Can He₄H₂⁹⁺ as a piece of the body-centred cubic lattice hold together at any size?

Nuclei 1–6, of charges 2, 2, 1, 2, 1, 2, are fixed at (0,1,0), (1,0,1), (2,1,0), (2,3,0), (3,0,1) and (3,2,1), in units of a/√3. An electron in ℝ³, at distances r₁, …, r₆ from them, has H = −½Δ − 2/r₁ − 2/r₂ − 1/r₃ − 2/r₄ − 1/r₅ − 2/r₆ in atomic units. Does its ground energy E(a), plus the nuclear repulsion, ever fall below He⁺'s −2? If the charges are multiplied by t, below which t* does some size fall under the scaled atom's −2t²?

Bounds are rounded outwards (lower ones down, upper ones up), with coefficients of −1/a² rounded up and sizes after "up to" rounded down. The gap comes from the printed bounds.

The point group Cs makes the sites within {1,4} and {2,6} equivalent. The repulsion is u/a with u = 13/1 + 8/1.15 + 8/1.63 + 12/1.91, which with exact distances is between 31 and 31.1. So He₄H₂⁹⁺ can be bound only where B = a(−2 − E) exceeds u.

Large a. For any vector field F, ‖∇ψ + Fψ‖² ≥ 0 shows that E is above the least value of W = potential + ½div F − ½F². Take F radial, of size Z(1 − r²/(0.5a)²), within 0.5a of each nucleus Z, and zero elsewhere. There the other charges Z′, at distances xa, attract by at most Φ/a + Gr/a², with Φ = Σ Z′/x and G = Σ Z′/(x(x − 0.5)). So W ≥ −Z²/2 − Φ/a − Gr/a² + (Z²r²/2 − 2Zr)/(0.5a)². Minimizing over r leaves −Z²/2 − Φ/a − (2 + 0.25G/Z)²/(0.5a²). Outside, W is harmonic, and it jumps up on leaving a sphere, so it is no lower. With exact distances and Φ and G rounded up, E is above the least of these:
site 1: Φ = 2/1 + 1/1.15 + 2/1.63 + 3/1.91 ≈ 5.66 and G = 2/(1×0.5) + 1/(1.15×0.655) + 2/(1.63×1.13) + 3/(1.91×1.41) ≈ 7.52, giving −2 − 5.66/a − 17.3/a²;
site 2: Φ = 3/1 + 1/1.15 + 2/1.63 + 2/1.91 ≈ 6.14 and G = 3/(1×0.5) + 1/(1.15×0.655) + 2/(1.63×1.13) + 2/(1.91×1.41) ≈ 9.15, giving −2 − 6.14/a − 19.8/a²;
site 3: Φ = 5/1 + 4/1.15 ≈ 8.47 and G = 5/(1×0.5) + 4/(1.15×0.655) ≈ 15.3, giving −0.5 − 8.47/a − 67.9/a²;
site 5: Φ = 1/1 + 4/1.15 + 4/1.91 ≈ 6.56 and G = 1/(1×0.5) + 4/(1.15×0.655) + 4/(1.91×1.41) ≈ 8.77, giving −0.5 − 6.56/a − 35.2/a².

Small a. E rises with a (Lieb–Simon) from the united atom's −50, so B ≤ u up to a = 31/48 ≥ 0.64. Birman–Schwinger floors carry that on. They keep 2 shells of Sturmians a site, and overstate the attraction by giving all later shells the next one's strength, 1/3:
E(0.64) ≥ −13.9 covers a ≤ 31/11.9, so up to 2.6.
From 2.6 on, the large-a formula gives B ≤ 30.7 ≤ 31. So no size of this He₄H₂⁹⁺ is bound. With 1 shell the steps only get to 1.9. It takes one step with 2 shells (20 ms) and one step with 3 shells (30 ms).

Charges times t, at size a/t, have t² times the energy and t³ times the repulsion, so t* = sup B/u. (Below it the cluster beats one atom and bare nuclei, though it may still break up in other ways.) The floors below use 9 shells, or where starred Neumann bracketing with a sphere around each nucleus. Between rows E rises, and a²E lies above its chord, being a minimum of functions linear in a. That gives a ceiling on B throughout the stretch from the row before. The last column, from Gaussians, is uncertified.
a | E ≥ | B ≤ | B ≤, throughout | B ≈
0.25 | −23.77 | 5.45 | 5.95 | 5.44
0.5 | −15.30 | 6.65 | 6.65 | 6.64
0.75 | −11.41 | 7.06 | 7.06 | 7.04
1 | −9.156 | 7.16 | 7.17 | 7.14
1.25 | −7.698 | 7.13 | 7.17 | 7.10
1.5 | −6.684 | 7.03 | 7.13 | 6.98
2 | −5.409 | 6.82 | 7.03 | 6.67
2.5 | −4.725 | 6.82 | 6.88 | 6.40
3 | −4.366 | 7.10 | 7.10 | 6.25
4 | −4.068 | 8.28 | 8.28 | 6.17
5 | −3.964 | 9.82 | 9.82 | 6.15
6 | −3.541* | 9.25 | 9.82 | 6.14
7.5 | −3.165* | 8.74 | 9.26 | 6.14
Beyond 7.5, the large-a formula gives B ≤ 8.78. At a = 1 a Sturmian trial function has E ≤ −9.115, so B reaches 7.11. The ceiling 9.82 comes from 5 ≤ a ≤ 6, where B is really about 6.14, so most of the slack there is in the floors. So 7.11/31.1 ≤ t* ≤ 9.82/31, or t* is in [0.228, 0.317], a gap of 39% of the lower end.